Local energies for Rydberg atoms with blockade on a star with four arms

The bonds ⟨ij⟩ are 1–2, 1–3, 1–4, 1–5. Each atom is 0 or 1 (excited, at energy δ), and bonded atoms are never both excited. Each allowed flip has amplitude −g. Enclose the lowest eigenvalue E₀ for
  (a) g = 3 on site 1 and 1 elsewhere; δ = 1 on site 1 and 4 elsewhere
  (b) g = 1; δ = 4
  (c) g = 1 on site 1 and 3 elsewhere; δ = −2 on site 1 and 2 elsewhere

Bounds are rounded outwards (lower ones down, upper ones up). Percentages come from the rounded numbers as printed.

(a) No off-diagonal element is positive, so by Perron–Frobenius some ground state is nonnegative and has every symmetry. Up to the site permutations (2 3 4 5) and (2 3), the amplitudes (with their weights) are ψ₁ on 00000 (1), ψ₂ on 10000 (1), ψ₃ on 01000 (4), ψ₄ on 01100 (6), ψ₅ on 01110 (4), ψ₆ on 01111 (1). The weight w counts the configurations that share an amplitude. H is symmetric for the squared norm Σ wψ², and ⟨H⟩ = Σ wψ(Hψ)/Σ wψ². On the amplitudes, H acts as
  (Hψ)₁ = −3ψ₂ − 4ψ₃
  (Hψ)₂ = −3ψ₁ + ψ₂
  (Hψ)₃ = −ψ₁ + 4ψ₃ − 3ψ₄
  (Hψ)₄ = −2ψ₃ + 8ψ₄ − 2ψ₅
  (Hψ)₅ = −3ψ₄ + 12ψ₅ − ψ₆
  (Hψ)₆ = −4ψ₅ + 16ψ₆
The row sums are −7, −2, 0, 4, 8, 12, so E₀ ≥ −7 (Gershgorin).

For any positive ψ, the lowest level is a weighted average of the entry-by-entry ratios Hψ/ψ, as the overlap of ψ with that nonnegative ground state shows. So the least ratio is a lower bound (Barta), while ⟨H⟩ is an upper bound. ψ = (4, 3, 1, 1, 1, 1) gives Hψ = (−13, −9, −3, 4, 8, 12), with ratios −3.25, −3, −3, 4, 8, 12. The least gives E₀ ≥ −13/4 = −3.25, and ⟨H⟩ = (−52 − 27 − 12 + 24 + 32 + 12)/(16 + 9 + 4 + 6 + 4 + 1) = −0.575.

ψ = (16, 12, 3, 1, 1, 1) gives Hψ = (−48, −36, −7, 0, 8, 12), with ratios of about −3, −3, −2.33, 0, 8, 12. The least gives E₀ ≥ −3, and ⟨H⟩ = (−768 − 432 − 84 + 32 + 12)/(256 + 144 + 36 + 6 + 4 + 1) = −1240/447 ≤ −2.7740.

ψ = (80, 61, 13, 3, 1, 1) gives Hψ = (−235, −179, −37, −4, 2, 12), with ratios of about −2.94, −2.93, −2.85, −1.33, 2, 12. The least gives E₀ ≥ −47/16 = −2.9375, and ⟨H⟩ = (−18800 − 10919 − 1924 − 72 + 8 + 12)/(6400 + 3721 + 676 + 54 + 4 + 1) ≤ −2.9195.

Hence −2.9375 ≤ E₀ ≤ −2.9195, a gap of 0.62% of the trial energy's depth below the best unsymmetrized configuration (at 0). Numerically (uncertified) E₀ ≈ −2.9235, so the lower bound has 78% of the slack.

(b) Now
  (Hψ)₁ = −ψ₂ − 4ψ₃
  (Hψ)₂ = −ψ₁ + 4ψ₂
  (Hψ)₃ = −ψ₁ + 4ψ₃ − 3ψ₄
  (Hψ)₄ = −2ψ₃ + 8ψ₄ − 2ψ₅
  (Hψ)₅ = −3ψ₄ + 12ψ₅ − ψ₆
  (Hψ)₆ = −4ψ₅ + 16ψ₆
The row sums are −5, 3, 0, 4, 8, 12, so E₀ ≥ −5.

ψ = (6, 2, 2, 1, 1, 1) gives Hψ = (−10, 2, −1, 2, 8, 12), with ratios of about −1.67, 1, −0.5, 2, 8, 12. The least gives E₀ ≥ −5/3 ≥ −1.6667, and ⟨H⟩ = (−60 + 4 − 8 + 12 + 32 + 12)/(36 + 4 + 16 + 6 + 4 + 1) = −8/67 ≤ −0.1194.

ψ = (20, 4, 5, 2, 1, 1) gives Hψ = (−24, −4, −6, 4, 5, 12), with ratios −1.2, −1, −1.2, 2, 5, 12. The least gives E₀ ≥ −6/5 = −1.2, and ⟨H⟩ = (−480 − 16 − 120 + 48 + 20 + 12)/(400 + 16 + 100 + 24 + 4 + 1) = −536/545 ≤ −0.9834.

ψ = (75, 15, 17, 4, 1, 1) gives Hψ = (−83, −15, −19, −4, −1, 12), with ratios of about −1.11, −1, −1.12, −1, −1, 12. The least gives E₀ ≥ −19/17 ≥ −1.1177, and ⟨H⟩ = (−6225 − 225 − 1292 − 96 − 4 + 12)/(5625 + 225 + 1156 + 96 + 4 + 1) = −2610/2369 ≤ −1.1017.

Hence −1.1177 ≤ E₀ ≤ −1.1017, a gap of 1.5% of the trial energy's depth below the best unsymmetrized configuration (at 0). Numerically E₀ ≈ −1.1033, so the lower bound has 90% of the slack.

(c) Now
  (Hψ)₁ = −ψ₂ − 12ψ₃
  (Hψ)₂ = −ψ₁ − 2ψ₂
  (Hψ)₃ = −3ψ₁ + 2ψ₃ − 9ψ₄
  (Hψ)₄ = −6ψ₃ + 4ψ₄ − 6ψ₅
  (Hψ)₅ = −9ψ₄ + 6ψ₅ − 3ψ₆
  (Hψ)₆ = −12ψ₅ + 8ψ₆
The row sums are −13, −3, −10, −8, −6, −4, so E₀ ≥ −13.

ψ = (5, 1, 4, 3, 3, 2) gives Hψ = (−49, −7, −34, −30, −15, −20), with ratios −9.8, −7, −8.5, −10, −5, −10. The least gives E₀ ≥ −10, and ⟨H⟩ = (−245 − 7 − 544 − 540 − 180 − 40)/(25 + 1 + 64 + 54 + 36 + 4) = −389/46 ≤ −8.4565.

ψ = (16, 3, 11, 8, 6, 5) gives Hψ = (−135, −22, −98, −70, −51, −32), with ratios of about −8.44, −7.33, −8.91, −8.75, −8.5, −6.4. The least gives E₀ ≥ −98/11 ≥ −8.9091, and ⟨H⟩ = (−2160 − 66 − 4312 − 3360 − 1224 − 160)/(256 + 9 + 484 + 384 + 144 + 25) = −5641/651 ≤ −8.6651.

ψ = (85, 13, 60, 43, 31, 23) gives Hψ = (−733, −111, −522, −374, −270, −188), with ratios of about −8.62, −8.54, −8.7, −8.70, −8.71, −8.17. The least gives E₀ ≥ −270/31 ≥ −8.7097, and ⟨H⟩ = (−62305 − 1443 − 125280 − 96492 − 33480 − 4324)/(7225 + 169 + 14400 + 11094 + 3844 + 529) ≤ −8.6772.

Hence −8.7097 ≤ E₀ ≤ −8.6772, a gap of 0.49% of the trial energy's depth below the best unsymmetrized configuration (at −2). Numerically E₀ ≈ −8.6776, so the lower bound has 99% of the slack.